Four-photon Rabi model with a Kerr term: lowest level of a sector

A doublet (σz = ±1, σ₊ = σ₋† = |↑⟩⟨↓|) couples to an untruncated oscillator a. In units of a's quantum,
H = a†a + σz + 0.5a†²a² + 0.08(a⁴ + a†⁴)(σ₊ + σ₋).
Enclose the lowest energy E among the states that H connects to |0,↓⟩ (no quanta).

Bounds are rounded outwards (lower ones down, upper ones up). Gaps, misses and percentage errors come from the printed numbers.

a⁴σ₊ annihilates |0,↓⟩, and a†⁴σ₊ and a†⁴σ₋ alternately generate |0,↓⟩, |4,↑⟩, |8,↓⟩, |12,↑⟩, |16,↓⟩, …. In this chain d(n) = ⟨n|H|n⟩ and β(n) = ⟨n−1|H|n⟩², counting sites from 0.
|8j,↓⟩: d(2j) = 8j − 1 + 0.5(8j)(8j−1) = 32j² + 4j − 1, β(2j) = 0.0064(8j)(8j−1)(8j−2)(8j−3).
|8j+4,↑⟩: d(2j+1) = (8j+4) + 1 + 0.5(8j+4)(8j+3) = 32j² + 36j + 11, β(2j+1) = 0.0064(8j+4)(8j+3)(8j+2)(8j+1).
Thus d = −1, 11, 35, 79, 135, 211, 299, 407, … and β = 0, 0.1536, 10.752, 76.032, 279.552, 744.192, 1632.1536, 3144.96, ….

For any weight q > 0, a link can lower the energy by at most qψ(n)² + (β/q)ψ(n−1)², by a completed square. So H ≥ diag R, with R(n) = d(n) − q(n) − β(n+1)/q(n+1) and q(0) = 0. The weights q(2j) = 0.4(8j)(8j−1) and q(2j+1) = 0.4(8j+4)(8j+3) give
R(2j) = 32j² + 4j − 1 − 0.4(8j)(8j−1) − 0.016(8j+2)(8j+1) = 5.376j² + 6.816j − 1.032,
R(2j+1) = 32j² + 36j + 11 − 0.4(8j+4)(8j+3) − 0.016(8j+6)(8j+5) = 5.376j² + 12.192j + 5.72.
So R = −1.032, 5.72, 11.16, 23.288, 34.104, … and E ≥ R(0) = −1.032.

Now keep sites 0 to 3 exact. Beyond site 3, R(n) ≥ R(4) = 34.104 ≥ x = −1.0133, so there the pivots of H − x, eliminated inwards by p(n) = d(n) − x − β(n+1)/p(n+1), are at least q(n). From q(4) = 96, rounding down:
p(3): 80.0133 − 279.552/96 → 77.1013
p(2): 36.0133 − 76.032/77.1013 → 35.0271
p(1): 12.0133 − 10.752/35.0271 → 11.7063
p(0): 0.0133 − 0.1536/11.7063 → 0.0001
All are positive, so E ≥ −1.0133. The state ψ = (500, −17, 2) has Σψ² = 250293 and Σdψ² = −250000 + 3179 + 140 = −246681, and the links subtract 2(8500√0.1536 + 34√10.752) ≥ 6885, so ⟨H⟩ ≤ (−246681 − 6885)/250293 ≤ −1.013.

The coupling lowers the level by S = d(0) − E ≈ 0.0131. Each row is a separate certificate, whose pivots keep more digits than the worked ones.
last site kept | lower (pivots) | upper (chain cut there) | gap/S | time
1 | −1.01332 | −1.01278 | 0.041 | 5 ms
2 | −1.013126 | −1.013111 | 0.0011 | 6 ms
3 | −1.01312130 | −1.01312094 | 2.7e-5 | 6 ms
4 | −1.0131212023 | −1.0131211927 | 7.3e-7 | 6 ms

The bound −1.032 misses by 144% of S, of which 41% is ⟨R⟩ − R(0) and 59% the dropped squares. Uncertified, ⟨a†a⟩ ≈ 0.00456 and ⟨σz⟩ ≈ −0.998.

Second-order perturbation theory about site 0 gives −1 − 0.1536/12 ≈ −1.012800, which is too high by 2.5% of S. Fourth order adds (0.1536/12²)(0.1536/12 − 10.752/36) ≈ −0.000305, and the sum, −1.013105, is too high by 0.12% of S. Without the odd links (rotating-wave approximation) the lowest level is the unpaired |0,↓⟩, at −1, which is too high by 100% of S.

With the couplings scaled by λ, new round weights, and the miss and S taken from each row's upper bound:
λ | bound from the least R | E | its miss/S
0.25 | −1.002000 | [−1.000802, −1.000801] | 150%
0.5 | −1.00800 | [−1.00322, −1.00321] | 149%
1.5 | −1.0720 | [−1.0306, −1.0305] | 136%
2 | −1.1280 | [−1.0575, −1.0574] | 123%
3 | −1.360 | [−1.175, −1.174] | 107%